Testing a 2-RDM bound against second-order perturbation theory: 8 electrons in 7 orbitals of the singlet [CH]N=C=O with its N–C3 bond stretched to 1.60 Å

The singlet C₂HNO (SMILES [CH]N=C=O, with its heavy atoms numbered from the left), with its N–C3 bond stretched from 1.21 to 1.60 Å. It lies in the xy plane. Bond lengths in Å: C3–O 1.16. We keep 8 electrons in 7 localized RHF/6-31G orbitals, and freeze the other 20. Filled in the mean field: 1 = σ(C3–O), 2 = sp(O), 3 = π(C3–O), 4 = πz(C3–O). Empty: 5 = πz*(C3–O), 6 = σ*(N–C3–O), 7 = σ*(C3–O).

H = Σ h_pq E_pq + ½ Σ (pq|rs)(E_pq E_rs − δ_qr E_ps), where E_pq = a_p†a_q + b_p†b_q, and a and b annihilate up and down electrons. Our bounds are for this finite model, defined by these rounded integrals, with h_pq = h_qp, (pq|rs) = (qp|rs) = (rs|pq) and all others zero. Repulsion integrals under 15 were replaced by their mean field. All energies are in millihartree.
h11 = −6010, h22 = −5360, h33 = −4936, h44 = −4842, h55 = −3689, h66 = −3401, h77 = −3961, h12 = −306, h16 = −15, h17 = 789, h23 = 10, h27 = 79, h36 = −742, h37 = 31, h45 = 823, h67 = 132
(11|11) = 920, (11|22) = 581, (11|33) = 666, (11|44) = 658, (11|55) = 573, (11|66) = 542, (11|77) = 777, (22|22) = 893, (22|33) = 652, (22|44) = 628, (22|55) = 460, (22|66) = 416, (22|77) = 557, (33|33) = 658, (33|44) = 586, (33|55) = 480, (33|66) = 478, (33|77) = 602, (44|44) = 627, (44|55) = 515, (44|66) = 452, (44|77) = 597, (55|55) = 554, (55|66) = 500, (55|77) = 562, (66|66) = 548, (66|77) = 539, (77|77) = 716
(12|12) = 17, (13|13) = 82, (14|14) = 81, (15|15) = 27, (16|16) = 26, (17|17) = 171, (23|23) = 82, (24|24) = 76, (25|25) = 43, (26|26) = 33, (27|27) = 36, (34|34) = 28, (36|36) = 121, (37|37) = 34, (45|45) = 146, (47|47) = 33, (56|56) = 24, (57|57) = 42, (67|67) = 40
(11|16) = 15, (11|17) = −97, (11|27) = −62, (11|36) = 62, (11|45) = −67, (22|12) = 23, (22|17) = −146, (22|27) = 56, (22|36) = 183, (22|37) = −15, (22|45) = −200, (22|67) = −16, (33|12) = 24, (33|17) = −112, (33|27) = −18, (33|36) = 122, (33|45) = −113, (44|12) = 21, (44|17) = −97, (44|27) = −21, (44|36) = 91, (44|45) = −116, (55|27) = −41, (55|45) = 21, (66|17) = 28, (66|27) = −43, (66|36) = −39, (66|45) = 31, (77|17) = −60, (77|27) = −49, (77|36) = 37, (77|45) = −39
(12|17) = −32, (12|36) = 28, (12|45) = −31, (13|23) = 44, (13|26) = 34, (13|37) = −18, (13|67) = −45, (14|24) = 41, (14|25) = −38, (14|57) = 49, (15|24) = −21, (15|47) = 28, (16|23) = 18, (16|37) = −25, (17|27) = −21, (17|36) = −108, (17|45) = 120, (23|26) = 49, (23|37) = −19, (24|25) = −54, (24|47) = −18, (24|57) = 15, (25|57) = −21, (26|67) = −18, (27|36) = 23, (27|45) = −25, (34|56) = −16, (36|45) = −108

To see why a bound on the energy E of the lowest singlet is loose, we weaken the correlation. Let F = Σ ε_p n_p, where ε is the diagonal of the Fock matrix, and replace H by F + λ(H − F). Does the bound get the energy right to second order in λ, and which conditions make it do so? The variational 2-RDM (two-electron reduced density matrix) lower bound, or bootstrap, is a semidefinite program. Its unknowns are the one- and two-body moments (expectation values), and it minimizes ⟨H⟩ under conditions that the true state meets. The moments that it finds, the minimizer, need not be those of any state. They can be taken real, and averaged over spin rotations and the changes of orbitals' signs that leave H unchanged. We start with the sum rules ⟨N⟩ = 8, ⟨E_pq N⟩ = 8⟨E_pq⟩ and ⟨S²⟩ = 0, and with ⟨O†O⟩ ≥ 0 for every O that removes two electrons (the P condition), adds two (Q) or moves one (G). At each step we try further conditions, shortlist them by their results, and from that list keep the cheapest that gains at least nine tenths as much as the best, as λ → 0 when we aim at weak coupling and otherwise at λ = 1.

For orbital 1, say, α1 = a1†a1, β1 = b1†b1, α1′ = 1 − α1, n1 = E11, m1 = 2 − n1, S1 is its spin, and z1 and d1 project on zero and double occupation. A configuration lists the number of electrons in each orbital. The upper bound comes from a trial state, here the lowest singlet eigenvector, at −24945.271. Its main configurations, with their weights rounded down, are 2222000 94.0%, 2211110 1.8%, 2220200 1.1%, 2202020 0.68%, 1221101 0.49%, 2212010 0.43%. Numbers are computed in floating point unless they are called proved. Proved bounds are rounded outwards. Unproved energies and gains can be off by 1 in their last digit, as we round them so that they add up. Working uses the printed numbers, an expectation value given without working uses the unrounded moments, and a 0 may be a small number rounded.

The ε_p = h_pp + Σ_i [2(pp|ii) − (pi|pi)], summed over filled i, are −1460, −920, −662, −656, 151, 195 and 831. The mean-field determinant has ⟨H⟩ = −24846.
Second-order perturbation theory lowers the energy by λ² times the sum over excitations of a squared matrix element divided by the rise in F. That is 4·108²/1664 ≈ 28.04 for 34→56, 4(28² − 28·120 + 120²)/3098 ≈ 15.27 for 14→57, 146²/1614 ≈ 13.21 for 44→55, 4(25² − (−25)·(−108) + 108²)/3148 ≈ 12.18 for 13→67, 121²/1714 ≈ 8.54 for 33→66, 171²/4582 ≈ 6.38 for 11→77, 4·25²/2558 ≈ 0.98 for 24→57, 43²/2142 ≈ 0.86 for 22→55 and 3.10 for the rest, which add up to 88.56.

At λ = 1, ½ and ¼, the lowest singlet's energy less the determinant's, divided by λ², is −99.271, −91.445 and −89.316. The gaps that P, Q and G leave, divided by λ², are 5.583, 2.634 and 1.943. Their limit as λ → 0 comes from another semidefinite program, for the first- and second-order changes in the moments, and is 1.681. It isn't zero, so P, Q and G get even the second-order energy wrong.

Step 1. We aim at weak coupling, and look at λ = ¼, with the lowest eigenvector there as the trial state. We show a few of the moments, rounded, in units of 10⁻⁵. We mostly pick ones that differ a lot from the trial state's, or that a test below depends on.
moment | meaning | trial state | minimizer
m3n6 | holes in π(C3–O) times electrons in σ*(N–C3–O) | 261 | 280
S3·S5 | spin correlation of π(C3–O) and πz*(C3–O) | 0 | −12
S4·S6 | spin correlation of πz(C3–O) and σ*(N–C3–O) | 0 | −12
S5·S6 | spin correlation of πz*(C3–O) and σ*(N–C3–O) | 0 | 13
E54² | a pair from πz(C3–O) to πz*(C3–O) | −4649 | −4788
E63² | a pair from π(C3–O) to σ*(N–C3–O) | −3549 | −3723
E34E65 | electrons from πz(C3–O) to π(C3–O) and from πz*(C3–O) to σ*(N–C3–O) | −1 | −28
Against the trial state, the minimizer changes the terms of H that move no electrons by +0.143. Among the others, it saves most on moving a pair from π(C3–O) to σ*(N–C3–O) (−0.053), then a pair from πz(C3–O) to πz*(C3–O) (−0.051), then two electrons from σ(C3–O) and πz(C3–O) to πz*(C3–O) and σ*(C3–O) (−0.037).
With K = n5 + n6 + n7 electrons excited, ⟨K(K − 1)⟩/⟨K⟩ would be 1 for double excitations alone. It is 1.00 in the trial state and 1.21 in the minimizer, whose excitations come in larger bunches.

To leading order, a double excitation's probability is the square of its amplitude, the moment that moves two electrons from given filled to given empty spin orbitals. So the sum of those squares, divided by half the number of excited electrons, should be at most 1 to that order. It is 0.988 in the trial state and 1.025 in the minimizer, which gets more amplitude than it pays for in excited electrons.

To find the numbered tests, we scan thousands of simple inequalities at the minimizer, and pick a few that it breaks, favouring short ones with a large estimated gain.

Erdahl's T2 condition is ⟨O†O + OO†⟩ ≥ 0 for any sum O of products of a creator followed by two annihilators. The three-body terms cancel. T2′ extends T2 by letting each of its two squares add its own single annihilators, on any of the same orbitals, to O.
(1) This tests the amplitude for moving two electrons from π(C3–O) and πz*(C3–O) to πz(C3–O) and σ*(N–C3–O) with the T2′ operators u = E56a3, v = E43a3 and w = a3E34, writing (u,v) for ⟨u†v + vu†⟩.
(u,u) = ⟨n6 + ½ m3n5 − ½ m3n6 − ½ n5n6 − 2 S5·S6⟩ = 208 + ½(117) − ½(280) − ½(117) − 2(13) = 42
(v,v) = ⟨½ m4 + z3 − ½ m3m4⟩ = ½(256) + 40 − ½(115) = 110.5
(w,w) = ⟨m3 − z3 − 2 S3·S4⟩ = 205 − 40 − 2(12) = 141
(u,v) = ⟨½ E43E65⟩ = ½(146) = 73
(u,w) = ⟨E34E65⟩ = −28
(v,w) = ⟨½ E43²⟩ = ½(−29) = −14.5
For O = 6u − 4v + w, (O,O) = 36(42) + 16(110.5) + 141 − 48(73) + 12(−28) − 8(−14.5) = −303, which is impossible. The trial state gives 427.

(2) This tests the amplitude for moving two electrons from π(C3–O) and πz*(C3–O) to πz(C3–O) and σ*(N–C3–O) with the T2 operators u = b3†a3a5, v = b3†a4a6 and w = b4†a3a6.
(u,u) = ⟨α3β3′α5 + α3′β3α5′⟩ = ⟨½ m3 − z3 + ⅔ S3·S5⟩ = ½(205) − 40 + ⅔(−12) = 54.5
(v,v) = ⟨β3′α4α6 + β3α4′α6′⟩ = ⟨½ m4 − ¼ m3m4 + ¼ m3n6 − ¼ m4n6 + ⅓ S3·S4 + ⅓ S3·S6 + ⅓ S4·S6⟩ = ½(256) − ¼(115) + ¼(280) − ¼(118) + ⅓(12) + ⅓(−94) + ⅓(−12) ≈ 108
(w,w) = ⟨α3β4′α6 + α3′β4α6′⟩ = ⟨½ m3 − ¼ m3m4 − ¼ m3n6 + ¼ m4n6 + ⅓ S3·S4 + ⅓ S3·S6 + ⅓ S4·S6⟩ = ½(205) − ¼(115) − ¼(280) + ¼(118) + ⅓(12) + ⅓(−94) + ⅓(−12) ≈ 1.9
(u,v) = ⟨a4†a6†a5a3⟩ = ⟨⅙ E43E65 − ⅙ E63E45⟩ = ⅙(146) − ⅙(−330) ≈ 79
(u,w) = ⟨−a6†b3†b4a5⟩ = ⟨−⅓ E34E65 − ⅙ E64E35⟩ = −⅓(−28) − ⅙(−22) = 13
(v,w) = ⟨−a4†b4†b3a3⟩ = ⟨−½ E43²⟩ = −½(−29) = 14.5
For O = 3u − 2v − 2w, (O,O) = 9(54.5) + 4(108) + 4(1.9) − 12(79) − 12(13) + 8(14.5) ≈ −58, which is impossible. The trial state gives 40.

T1 is like T2, but for products of three annihilators. Braces limit O to some orbitals. Three sets in braces give the orbitals for each of O's three factors. Doublet or quartet limits O to that spin. We can ask that a few orbitals have a positive reduced density matrix, with only the electron numbers and spins that the other orbitals can complete. Its higher moments are new unknowns, shared with any other condition on those orbitals.
A condition's cost is its number of Lagrange multipliers: one for an equation or inequality, and r(r + 1)/2 for each spin block with r rows, which makes 3724 for P, Q and G.
Several candidates are chosen in advance, with each factor on all the filled or all the empty orbitals. They include two blocks of T2′ that we already expect, together, to get the second order right. To search for good orbitals for another condition, we estimate the gains of many choices at the λ that we look at, solve with up to three of the most promising, and list the best at that λ. Other candidates may just take the orbitals of a numbered test. In all we solve with 18 conditions, and list 13.
condition | cost | gap/λ² at 1 | at ½ | at ¼ | as λ → 0
T2 on {3,4}†{3,4}{5,6} | 172 | 5.312 | 2.523 | 1.817 | 1.555
T2′ on {3,4,5}†{3}{3,4,6} | 297 | 5.488 | 2.581 | 1.906 | 1.653
quartet T2 on {3,4,5,6} | 300 | 5.184 | 2.345 | 1.645 | 1.327
quartet T1 | 630 | 5.313 | 2.557 | 1.914 | 1.663
T2 on {4,5,6}†{5,6}{3,4,6} | 681 | 5.371 | 2.469 | 1.768 | 1.461
T1 on {1,2,3,4}{5,6,7}{5,6,7} | 744 | 5.110 | 2.288 | 1.603 | 1.338
density matrix of {3,4,5,6} | 902 | 4.949 | 2.182 | 1.517 | 1.253
T2′ on {3,5,6}†{3,4}{4,5,6} | 981 | 5.200 | 2.387 | 1.709 | 1.433
T2 on {5,6,7}†{1,2,3,4}{1,2,3,4} | 1347 | 5.583 | 2.634 | 1.943 | 1.681
T2′ on {1,2,3,4}†{5,6,7}{5,6,7} | 1353 | 5.174 | 2.262 | 1.356 | 0.724
T2′ on {5,6,7}†{1,2,3,4}{1,2,3,4} | 2124 | 4.814 | 2.032 | 1.160 | 0.525
T2 on {5,6,7}†{1,2,3,4}{5,6,7} | 3294 | 5.055 | 2.237 | 1.553 | 1.263
T2′ on {1,2,3,4}†{5,6,7}{5,6,7} plus T2′ on {5,6,7}†{1,2,3,4}{1,2,3,4} | 3477 | 4.640 | 1.780 | 0.878 | 0.000
The cheapest that gets the second order right, to these digits, is T2′ on {1,2,3,4}†{5,6,7}{5,6,7} plus T2′ on {5,6,7}†{1,2,3,4}{1,2,3,4}. We keep T2′ on {1,2,3,4}†{5,6,7}{5,6,7} plus T2′ on {5,6,7}†{1,2,3,4}{1,2,3,4}.

Step 2. We aim at full strength, and look at λ = 1. The unit is now 10⁻⁴.
moment | meaning | trial state | minimizer
m4n5 | holes in πz(C3–O) times electrons in πz*(C3–O) | 777 | 883
S3·S4 | spin correlation of π(C3–O) and πz(C3–O) | −2 | 24
S5·S6 | spin correlation of πz*(C3–O) and σ*(N–C3–O) | −2 | 22
E71 | an electron from σ(C3–O) to σ*(C3–O) | −233 | −239
E53E64 | electrons from π(C3–O) to πz*(C3–O) and from πz(C3–O) to σ*(N–C3–O) | −1307 | −1651
Against the trial state, the minimizer changes the terms of H that move no electrons by +10.00. Among the others, it saves most on moving two electrons from π(C3–O) and πz(C3–O) to πz*(C3–O) and σ*(N–C3–O) (−4.31), then an electron from σ(C3–O) to σ*(C3–O) (−2.22), then a pair from πz(C3–O) to πz*(C3–O) (−2.05).
⟨K(K − 1)⟩/⟨K⟩ is 1.24, against 1.05 in the trial state.

(3) This tests the amplitude for moving two electrons from π(C3–O) and πz*(C3–O) to πz(C3–O) and σ*(N–C3–O) with the T2 operators u = a3†a4a5, v = b3†b4a5 and w = b6†a5b5.
(u,u) = ⟨α3′α4α5 + α3α4′α5′⟩ = ⟨½ m4 − ¼ m3m4 + ¼ m3n5 − ¼ m4n5 − ⅓ S3·S4 − ⅓ S3·S5 + ⅓ S4·S5⟩ = −1, which is already impossible
(v,v) = ⟨β3′β4α5 + β3β4′α5′⟩ = ⟨½ m4 − ¼ m3m4 + ¼ m3n5 − ¼ m4n5 − ⅓ S3·S4 + ⅓ S3·S5 − ⅓ S4·S5⟩ = 115
(w,w) = ⟨α5β5β6′ + α5′β5′β6⟩ = ⟨½ n6 + d5 − ½ n5n6⟩ = 276
(u,v) = ⟨a3†b4†b3a4⟩ = ⟨−⅔ S3·S4⟩ = −16
(u,w) = ⟨−a4†b6†b5a3⟩ = ⟨−⅓ E43E65 − ⅙ E63E45⟩ = 10
(v,w) = ⟨−b4†b6†b5b3⟩ = ⟨−⅙ E43E65 + ⅙ E63E45⟩ = −183
For O = 3u + 3v + 2w, (O,O) = 9(−1) + 9(115) + 4(276) + 18(−16) + 12(10) + 12(−183) = −234, which is impossible. The trial state gives 162.

We solve with 11 conditions, and list 7.
condition | cost | gap/λ² at 1 | at ½ | at ¼ | as λ → 0
density matrix of {3,4,5,6} | 902 | 4.163 | 1.412 | 0.671 | 0.000
quartet T2 on {1,3,4,6,7} | 1275 | 4.301 | 1.504 | 0.741 | 0.000
T1 on {1,2,3,4}{1,2,3,4}{5,6,7} | 1347 | 4.336 | 1.610 | 0.816 | 0.000
T1 on {1,5,6,7}{1,5,6,7}{1,3,4,5,7} | 1514 | 3.952 | 1.418 | 0.754 | 0.000
doublet T2 on {3,4,5,6}†{3,4,5}{3,4,6} | 1596 | 4.290 | 1.494 | 0.728 | 0.000
T2 on {5,6,7}†{1,2,3,4}{5,6,7} | 3294 | 4.383 | 1.611 | 0.808 | 0.000
T2 on {1,2,3,4}†{1,2,3,4}{5,6,7} | 5832 | 4.296 | 1.537 | 0.763 | 0.000
We keep T1 on {1,5,6,7}{1,5,6,7}{1,3,4,5,7}.

In one more step we find no promising test that differs much from the earlier ones. We solve with 10 conditions, but the one that we would keep narrows the gap at λ = 1 by only 7%. We stop without it.

At λ = 1 the gap is now 3.952, and the error in the second-order energy has gone from 1.681 to 0.000. Leaving out each addition in turn would lose 0.529 and 0.688 at λ = 1. For comparison, P, Q and G would leave 3.019 with all of T1 at a cost of 6958, or 0.374 with all of T2′ at a cost of 74781.

For the conditions that we kept, the Lagrange multipliers write H as a constant plus terms with nonnegative expectation values (a sum-of-squares certificate, too long to print). Rounding them and the trial state, checking in exact arithmetic and rounding the result outwards proves −24949.223 ≤ E ≤ −24945.271.
Evaluating the certificate in the trial state shows where the remaining gap is, rounded so as to add up: 0.175 in P, 0.457 in Q, 2.448 in G, 0.396 in T2′ on {1,2,3,4}†{5,6,7}{5,6,7} plus T2′ on {5,6,7}†{1,2,3,4}{1,2,3,4} and 0.476 in T1 on {1,5,6,7}{1,5,6,7}{1,3,4,5,7}.